Ground-state energy of a 1:2 mixture of vortices with Z = 3 and 4 in 2 dimensions

Classical vortices of the species P and Q, with charges Z = 3 and 4, fill a plane in the proportions 1:2. The pair energy is −Z_i Z_j ln r. A rigid background of charge density −1 neutralizes them, so a formula unit takes the area 11. Bound E₀, the infimum of the energy per formula unit PQ₂ over all periodic arrangements, with any cell.

Bounds are rounded outwards (lower ones down, upper ones up). Gaps and other differences come from the printed bounds.

Spread each charge over a disc of radius a. That can only lower the repulsions, and the smeared system's field energy is nonnegative. Undoing the self-energy and the change in the background's attraction leaves (Z²/2)(ln a − 1/4) − πZa²/4 per particle (Onsager, Lieb and Narnhofer). With one radius for all, the best area is ΣZ²/ΣZ = 41/11, so a = 1.089 and E₀ ≥ −13.623 (bounds use the unrounded a). It's better to let each cover just the background that it neutralizes, which gives Z²(½ ln a − 3/8):
species | a | bound per particle | number
P | 0.97721 | −3.4787646 | 1
Q | 1.1284 | −5.0337421 | 2
The sum is E₀ ≥ −13.5463.

Neutral crystals can coexist as thick slabs, and their energies add. The table gives Ewald energies per particle. It has the pure crystals and the best compounds tried (overall or for this composition), whose free parameters are tuned within a range.
formula | structure type | if unmixed | change | value, at most
P | triangular | – | – | −3.4731507
Q | triangular | – | – | −5.0237619
PQ₂ | centred honeycomb | −4.5068915 | 0.010 | −4.4968678
PQ₂ | double rows (b/a = 4.93) | −4.5068915 | 0.013 | −4.4937318
PQ₂ | snub square | −4.5068915 | 0.13 | −4.3725165
P₂Q | centred honeycomb | −3.9900211 | 0.0065 | −3.9835247
PQ₃ | centred kagome | −4.6361091 | 0.019 | −4.6175631
The lowest combination with the right composition is P + 2 Q, with E ≤ −13.520674. This state is 0.025626 above the better smearing bound. Overlaps account (from unrounded values) for 2.8% (P–P) and 9.8% (Q–Q), and field energy for the rest.

More generally, replace each pair energy by a smooth h_ij(r) that is no larger. If the matrix of Fourier transforms ĥ_ij(k) is positive semidefinite, the sum of h over all pairs and self-pairs is a sum of squares over k, so keeping k = 0 alone gives E₀ ≥ [Σ n_i n_j ∫(h_ij − v_ij)/11 − Σ n_i h_ii(0)]/2, where n = 1, 2 and v_ij is the true pair energy. A semidefinite program takes h_ij as a Gaussian-smoothed pair energy plus a polynomial in r² times a Gaussian, and interval arithmetic verifies it. Its dual is the relaxed optimum, a set of neighbour shells (uncertified, and counted only above 0.02 neighbours) that no crystal need have. The uniform discs aren't among these functions, which is why a low degree can do worse. The table has the nearest shell of each kind of pair. Gaps are relative to ΣZ² = 41, the coupling of a formula unit.
method | P around P | Q around P | Q around Q | lower bound | gap | seconds (per Gaussian width)
one radius | – | – | – | −13.623 | 0.25% | –
own radii | – | – | – | −13.5463 | 0.063% | –
degree 3 | 5.97 at 1.90 | 0.59 at 2.04 | 5.98 at 2.17 | −13.5583 | 0.092% | 0.3
degree 7 | 1.79 at 1.86 | 3.92 at 2.01 | 4.24 at 2.15 | −13.52445 | 0.0092% | 0.4
degree 15 | 0.98 at 1.86 | 4.63 at 2.00 | 3.89 at 2.15 | −13.521488 | 0.0020% | 0.8
degree 25 | 0.94 at 1.85 | 4.67 at 2.00 | 3.87 at 2.15 | −13.521416 | 0.0018% | 1.8
So −13.521416 ≤ E₀ ≤ −13.520674. For comparison, P has 6 P around P at 1.86; Q has 6 Q around Q at 2.15.

Do the species mix? For one species with Z = 1 at density 1, the same method proves an energy ε of at least −0.66055872 per particle. By scaling, a fully separated state, whatever its crystals, has E ≥ Σ n Z²(ε + ¼ ln Z) ≥ −13.520675, and the pure crystals above give E ≤ −13.520674. No trial state here is below −13.520675, so the bounds only show that mixing saves at most 0.000742 per formula unit.